Adsorption–desorption dynamics of a lattice gas with excluded distances

Each site of an infinite chain is empty (0) or holds a particle (1). There may be no pair of particles at distance 2. A configuration's weight has a factor 3 for each pair of particles at distance 1. A particle leaves at rate 1, and an empty site fills at the rate new weight/old weight. Bound the generator's gap Δ in equilibrium.

All bounds are rounded outwards (lower ones down, upper ones up). The percentage width comes from the printed bounds, as does the percentage after “at least”, which is rounded down.

Minus the generator is H = Σhᵢ, where hᵢ flips site i (the dot), and is a projector times the sum g of its two rates:
context | 0 → 1 | 1 → 0 | g
00·00 | 1 | 1 | 2
00·10 01·00 | 3 | 1 | 4
Elsewhere its value is forced.
The moves connect all fillings of 3 or more sites, so only constants are invariant.

Path coupling gives Δ ≥ κ if a one-site difference between two copies always heals faster, by κ, than it spreads. It spreads to a neighbour at the difference of that neighbour's two flip rates. The worst contexts, one for each net rate:
context | healing rate | spreading rates at offsets −2,−1,1,2 | net
0000·1000 | 4 | 1, 0, 0, 3 | 0
0000·0011 | 2 | 1, 2, 0, 0 | −1
0001·0010 | 4 | 3, 0, 0, 3 | −2
0000·0001 | 2 | 1, 2, 2, 0 | −3
0000·0000 | 2 | 1, 2, 2, 1 | −4
So it fails.

On 2 free sites (in parentheses) between fixed ones, the nonzero blocks of H are
00(00,01,10,11)00: [[2,−1,−1,0], [−1,4,0,−3], [−1,0,4,−3], [0,−1,−1,2]], eigenvalues 0, 2, 4, 6
00(00,10)01 (and 1 more with this spectrum): [[1,−1], [−1,1]], eigenvalues 0, 2
00(00,01)10 (and 3 more with this spectrum): [[3,−3], [−1,1]], eigenvalues 0, 4

On 3 free sites, the nonzero blocks of H are
00(000,001,010,011,100,110)00: [[3,−1,−1,0,−1,0], [−1,4,0,−3,0,0], [−1,0,7,−3,0,−3], [0,−1,−1,2,0,0], [−1,0,0,0,4,−3], [0,0,−1,0,−1,2]], characteristic polynomial x(x − 1)(x − 5)²(x² − 11x + 22), eigenvalues 0, 1, (11 − √33)/2, 5 (×2), (11 + √33)/2
00(000,010,100,110)01 (and 1 more with this spectrum): [[2,−1,−1,0], [−1,4,0,−3], [−1,0,4,−3], [0,−1,−1,2]], eigenvalues 0, 2, 4, 6
00(000,001,100)10 (and 1 more with this spectrum): [[4,−3,−1], [−1,1,0], [−1,0,1]], eigenvalues 0, 1, 5
00(000,100)11 (and 2 more with this spectrum): [[1,−1], [−1,1]], eigenvalues 0, 2
01(000,100)01 (and 3 more with this spectrum): [[3,−3], [−1,1]], eigenvalues 0, 4
01(000,001,100)10: [[6,−3,−3], [−1,1,0], [−1,0,1]], eigenvalues 0, 1, 7

The transfer matrix on 00, 01, 10, 11 is [[1,1,0,0], [0,0,1,3], [1,0,0,0], [0,0,1,0]]. From (x + 1)(x³ − 2x² + 2x − 3) = 0 its top eigenvalue is 1.811, with left vector (1, 0.5523, 0.8105, 0.9152) and right (1, 0.8105, 0.5523, 0.3051). Unrounded, these give P(000) = 0.25400, P(001) = 0.20587, P(010) = 0.07748, P(011) = 0.12839, P(100) = 0.20587, P(110) = 0.12839.

Upper bounds. A test function Σₓe^(ikx)uₓ gives Δ ≤ f/S, its Dirichlet form over its variance, per site. Below, [w] is 1 where the string w occurs and 0 elsewhere. For u = [0] at k = π/2, f sums probability × rate × |change|² over one direction of each move that contributes: (1→0) 0.3343 × 1 × 1. S is the Fourier sum of the covariances at all distances, and both come from unrounded values. The best few distinct bounds from each length of string, with k the best multiple of π/2 or π/3 for each u:
u | mean | covariance at distance 0, 1, … | k | S | f | Δ ≤
[0] | 0.666 | 0.223, 0.0167, −0.112 | π/2 | 0.6476 | 0.3343 | 0.517
[00] | 0.460 | 0.248, 0.0425, −0.0712 | π/2 | 0.5342 | 0.4117 | 0.771
[01] | 0.206 | 0.163, −0.0424, −0.0424 | π/2 | 0.3700 | 0.3343 | 0.904
[001] | 0.206 | 0.163, −0.0424, −0.0424 | π/2 | 0.3700 | 0.3343 | 0.904
[011] | 0.128 | 0.112, −0.0165, −0.0165 | π/2 | 0.206 | 0.257 | 1.25
[1001] | 0.0922 | 0.0837, −0.00849, −0.00849, 0.00703 | π/2 | 0.163 | 0.184 | 1.13
Optimizing u on 3, 4, 5, 7, 9 sites (2, 3, 6, 15, 40 parameters, 0.09 s) gives Δ ≤ 0.491, 0.484, 0.4205, 0.4190, 0.4188 at k = 23π/48.

Lower bounds. Let εₘ be the least nonzero level of m consecutive terms with the worst fixed boundary. Terms more than 2 apart commute, so their products are ≥ 0, and ‖h‖ ≤ 4. Squaring the block and adding its translates, as Knabe did, then gives Δ ≥ (mεₘ − 2² × 4)/(m − 2), which no length below makes positive. More flexibly, a semidefinite program makes Σᵢⱼhᵢhⱼ/(m − |i − j|) − γΣhᵢ/m + Y⊗1 − 1⊗Y ≥ 0 on the block, where Y acts on the excited states of m − 1 terms, within each class of strings that they connect. Over all translates Y cancels and only distant products are missing, so H² ≥ γH and Δ ≥ γ.
m | largest matrix | εₘ ≥ | that boundary | unknowns in Y | γ | seconds
3 | 6 | 1 | 00…00 | 12 | fails (≈ −1.6) | 0.03
4 | 9 | 0.8014 | 00…00 | 43 | fails (≈ −1.2) | 0.02
5 | 15 | 0.7586 | 00…00 | 130 | 0.157 | 0.09
6 | 25 | 0.6632 | 00…00 | 371 | 0.215 | 0.2
7 | 40 | 0.6606 | 00…00 | 1020 | 0.399 | 0.7
8 | 64 | 0.5920 | 00…00 | 2754 | 0.4126 | 6
9 | 104 | 0.5920 | 00…01 | 7344 | 0.4151 | 68

What mattered at m = 7. Each version of that inequality is limited by a worst block state (uncertified), whose products at distance 0, 1, … add up to about the best γ, in units of its energy. With Y = 0 it has 18, <1, 32, <1, 32, <1, 18% of its energy on successive terms, whereas Y forces equal shares.
version | % of its energy in the leading contexts | products by distance | γ
Y = 0 | 00·10: 37, 01·00: 37, 00·00: 26 | 3.491, −0.031, −4.090, 0.019, 0.335, 0.001, 0.0002 | none
no products beyond distance 2 | 00·10: 38, 01·00: 38, 00·00: 25 (100% in all before rounding) | 3.502, −0.079, −3.845 | none
full | 00·10: 35, 01·00: 35, 00·00: 30 | 3.394, −0.124, −3.216, 0.050, 0.294, 0.002, 0.001 | 0.399

So 0.4151 ≤ Δ ≤ 0.4188, a width of 0.88% of the upper bound. The level ε₉ exceeds Δ by at least 41%.